The hyperfine ground state of a colour centre with 19 nuclei

A spin 1, S₁, has H = Σ A S₁·I (model values, MHz) with 1 × ¹⁴N (I = 1, A = 24), 6 × ¹³C (I = 1/2, A = 12), 3 × ¹³C (I = 1/2, A = 6), 6 × ¹³C (I = 1/2, A = 5) and 3 × ¹³C (I = 1/2, A = −8). Bound the lowest energy E₀.

Bounds are rounded outwards (lower ones down, upper ones up), term by term in the sums for δ. Errors come from the printed bounds.

E₀ is at least the sum of the minima of H's parts, and for spins a ≤ b a dot product lies between −a(b+1) and ab. Nucleus by nucleus, E₀ ≥ −24×1×(1 + 1) − 6×12×(1/2)×(1 + 1) − 3×6×(1/2)×(1 + 1) − 6×5×(1/2)×(1 + 1) − 3×8×1×(1/2) = −180.

Call the groups' total spins S₂ to S₆. A star of bonds has no sign problem, so by Perron–Frobenius the ground state has each at its largest size, K = 1 for S₂, 6×1/2 = 3 for S₃, 3×1/2 = 3/2 for S₄, 6×1/2 = 3 for S₅ and 3×1/2 = 3/2 for S₆. Lieb–Mattis gives its total spin, S = |1 + 3 + 3/2 + 3 − 3/2 − 1| = 6. The collinear state gives E₀ ≤ −1×(24×1 + 12×3 + 6×3/2 + 5×3 + 8×3/2) = −96, and group by group E₀ ≥ −24×1×(1 + 1) − 12×1×(3 + 1) − 6×1×(3/2 + 1) − 5×1×(3 + 1) − 8×1×(3/2) = −143.

Slice the couplings into nested layers, each with one coupling to a sum of spins S(…):
  12 S₁·S₂ ≥ −12×1×(1 + 1) = −24
  6 S₁·S(2,3) ≥ −6×1×(4 + 1) = −30
  S₁·S(2,3,4) ≥ −1×1×(11/2 + 1) = −6.5
  5 S₁·S(2,3,4,5) ≥ −5×1×(17/2 + 1) = −47.5
  −8 S₁·S₆ ≥ −8×1×(3/2) = −12
So E₀ ≥ −120.

The negative couplings give at least −12, and the positive ones can be treated better. Split S₁ into 2 spins 1/2, and minimize each alone. For spin 1/2 and A > 0 the ground state has every group up and the central spin down, mixed with single flip-flops. Its energy is −ΣAK/2 − δ, where the secular equation reads δ = Σ A²K/(2ΣAK + 2δ − A). Here 2ΣAK = 168 and A²K = 24²×1 = 576, 12²×3 = 432, 6²×3/2 = 54, 5²×3 = 75. The right side falls with δ, so upper and lower bounds alternate, starting from half the largest A:
  δ ≤ 12 gives δ ≥ 576/168 + 432/180 + 54/186 + 75/187 ≥ 3.428 + 2.4 + 0.29 + 0.401 = 6.519
  δ ≥ 6.519 gives δ ≤ 576/157.038 + 432/169.038 + 54/175.038 + 75/176.038 ≤ 3.668 + 2.556 + 0.309 + 0.427 = 6.96
  δ ≤ 6.96 gives δ ≥ 576/157.92 + 432/169.92 + 54/175.92 + 75/176.92 ≥ 3.6474 + 2.5423 + 0.3069 + 0.4239 = 6.9205
  δ ≥ 6.9205 gives δ ≤ 576/157.841 + 432/169.841 + 54/175.841 + 75/176.841 ≤ 3.6493 + 2.5436 + 0.3071 + 0.4242 = 6.9242
So E₀ ≥ −12 − 2×(168/4 + 6.9242) = −109.8484.

From above, couple spins of sizes a and b to c (a ⊗ b → c), step by step. In a coupled state Sᵢ acts as gᵢS(X) (projection theorem), with g = 1 at first. Joining X to Y adds the energy G times the product S(X)·S(Y), where G = Σ A gᵢgⱼ over the bonds between them:
  Align S(1,6) to 5/2: g = 2/5 for spin 1 and 3/5 for spin 3/2, inner bonds −8×1.5 = −12.
  Align S(2,3,4,5) to 17/2: g = 2/17 for spin 1, 3/17 for spin 3/2 and 6/17 for spin 3.
  S(1,6) with S(2,3,4,5), 5/2 ⊗ 17/2 → 6: product (42 − 8.75 − 80.75)/2 = −23.75, G = 24×(2/17)×(2/5) + 12×(6/17)×(2/5) + 6×(3/17)×(2/5) + 5×(6/17)×(2/5) = 336/85, energy −1596/17.
So E₀ ≤ −12 − 1596/17 = −1800/17, with S = 6.

Diagonalizing 198 states certifies −109.12 ≤ E₀ ≤ −109.11 MHz. Measured from the upper end, and relative to the 13.11 that it gains below the collinear state, the errors are 541% for nuclei, 259% for groups, 83% for layers, 5.6% for δ and 25% for the coupled state. At total Sᶻ = 6, ⟨Sᶻ⟩ ≈ −0.818 for S₁, 0.882 for S₂, 2.822 for S₃, 1.457 for S₄, 2.932 for S₅ and −1.276 for S₆, which add up to it apart from rounding.